How low can the lattice energy of rigid-ion Ca₂GeO₄ be, over all crystal structures?

Ions are modelled as classical hard spheres with central point charges: Ca²⁺ of radius 1 Å, Ge⁴⁺ of radius 0.5 Å and O²⁻ of radius 1.4 Å. Two ions that don't overlap have the energy Z_i Z_j/r, with r in Å, so the unit is e²/(4πε₀ Å), about 14.4 eV. The radii only define a model, which needn't reproduce a real compound. Bound E₀, the infimum of the Ewald energy per formula unit over all periodic arrangements with the composition Ca₂GeO₄, at any density and with any cell.

Bounds are rounded outwards (lower ones down, upper ones up), and the separate crystals' energies up. Gaps come from the printed bounds, as does the final percentage saved, which is rounded up.

Onsager spreads each charge over its ion's surface. By Newton's theorem no pair energy changes, and the total with the self-energies Z²/(2R) is a nonnegative field energy. So E₀ ≥ −(8/1 + 16/0.5 + 16/1.4)/2 ≈ −(8 + 32 + 11.4286)/2 ≥ −25.8. Shells of like sign may overlap, since that only lowers their repulsion. So the cations' shells can grow by δ if the anions' shrink by δ. The best δ solves 8/(1 + δ)² + 16/(0.5 + δ)² = 16/(1.4 − δ)², and δ = 0.5 gives E₀ ≥ −(8/1.5 + 16/1 + 16/0.9)/2 ≈ −(5.3333 + 16 + 17.7778)/2 ≥ −19.56.

The contact distances are Ca–Ca 2, Ca–Ge 1.5, Ca–O 2.4, Ge–Ge 1, Ge–O 1.9, O–O 2.8, and the radius ratios are 0.71 and 0.36. Each structure type (or its antitype) below has its free parameters tuned within a range and is shrunk until ions touch. Only the nearest shells are listed.
type | O around Ca | O around Ge | touching, to 0.5% | volume (Å³) | E, at most
K₂NiF₄ (c/a = 3.04) | 1 at 2.40, 4 at 2.58 | 6 at 1.98, 16 at 4.43 | Ca–O, O–O | 94.8 | −15.24
spinel | 6 at 2.40, 6 at 4.00 | 4 at 1.91, 12 at 3.85 | Ca–O, Ge–O | 102 | −15.16
The first is I4/mmm with a = 3.966 and c/a = 3.041, Ca at (0, 0, 0.363), Ge at (0, 0, 0), O at (0, 1/2, 0) and (0, 0, 0.164). Separate crystals, 2 CaO (rock salt type, −2.91 each) + GeO₂ (rutile type, −9.61), give −15.43, which is lower.
The K₂NiF₄ type lies 4.32 above the better smearing bound. No shells overlap in it, so all of that is field energy.

More generally, replace each pair energy by a smooth h_ij(r) that is no larger beyond contact. If the matrix of Fourier transforms ĥ_ij(k) is positive semidefinite, the sum of h over all pairs and self-pairs is a sum of squares over k, so E₀ ≥ −[2h_CaCa(0) + h_GeGe(0) + 4h_OO(0)]/2. A semidefinite program takes h_ij as a Gaussian-smoothed pair energy plus a polynomial in r² times a Gaussian, and interval arithmetic verifies it. Its dual is the relaxed optimum, a set of neighbour shells (uncertified, and counted only above 0.02 neighbours) that no crystal need have. Gaps are relative to the best lattice energy found.
method | O touching Ca | O touching Ge | h_CaCa(0), h_GeGe(0), h_OO(0) | lower bound | gap | seconds (per Gaussian width)
ionic radii | – | – | 4.000, 32.000, 2.857 | −25.8 | 67% | –
shifted radii | – | – | 2.667, 16.000, 4.444 | −19.56 | 27% | –
degree 3 | 4.21 | 10.1 | 2.231, 12.222, 4.463 | −17.27 | 12% | 1.7
degree 7 | 3.8 | 8.93 | 2.139, 11.777, 4.376 | −16.78 | 8.7% | 1.9
degree 15 | 3.87 | 8.73 | 2.150, 11.818, 4.335 | −16.73 | 8.4% | 4.9
degree 23 | 3.87 | 8.73 | 2.149, 11.816, 4.335 | −16.73 | 8.4% | 9.1
So −16.73 ≤ E₀ ≤ −15.43.

nearest shells | relaxed optimum | K₂NiF₄ type
Ca around Ca | 4.43 at 3.99, 2.72 at 6.16 | 1 at 3.30, 4 at 3.91
Ge around Ca | 3.26 at 3.49, 7.58 at 5.64 | 4 at 3.25, 1 at 4.38
O around Ca | 3.87 at 2.40, 6.01 at 4.01 | 1 at 2.40, 4 at 2.58
Ge around Ge | 9.88 at 3.00, 2.19 at 3.68 | 4 at 3.97, 4 at 5.61
O around Ge | 8.73 at 1.90, 18.7 at 3.47 | 6 at 1.98, 16 at 4.43
O around O | 12.4 at 2.80, 10.2 at 4.24 | 6 at 2.80, 2 at 3.49
Without the hard cores between like charges, the bound falls to −17.49, and the optimum has O–O pairs at 2.37.

So forming Ca₂GeO₄ from the separate crystals above can save at most 8.5% of their lattice energy.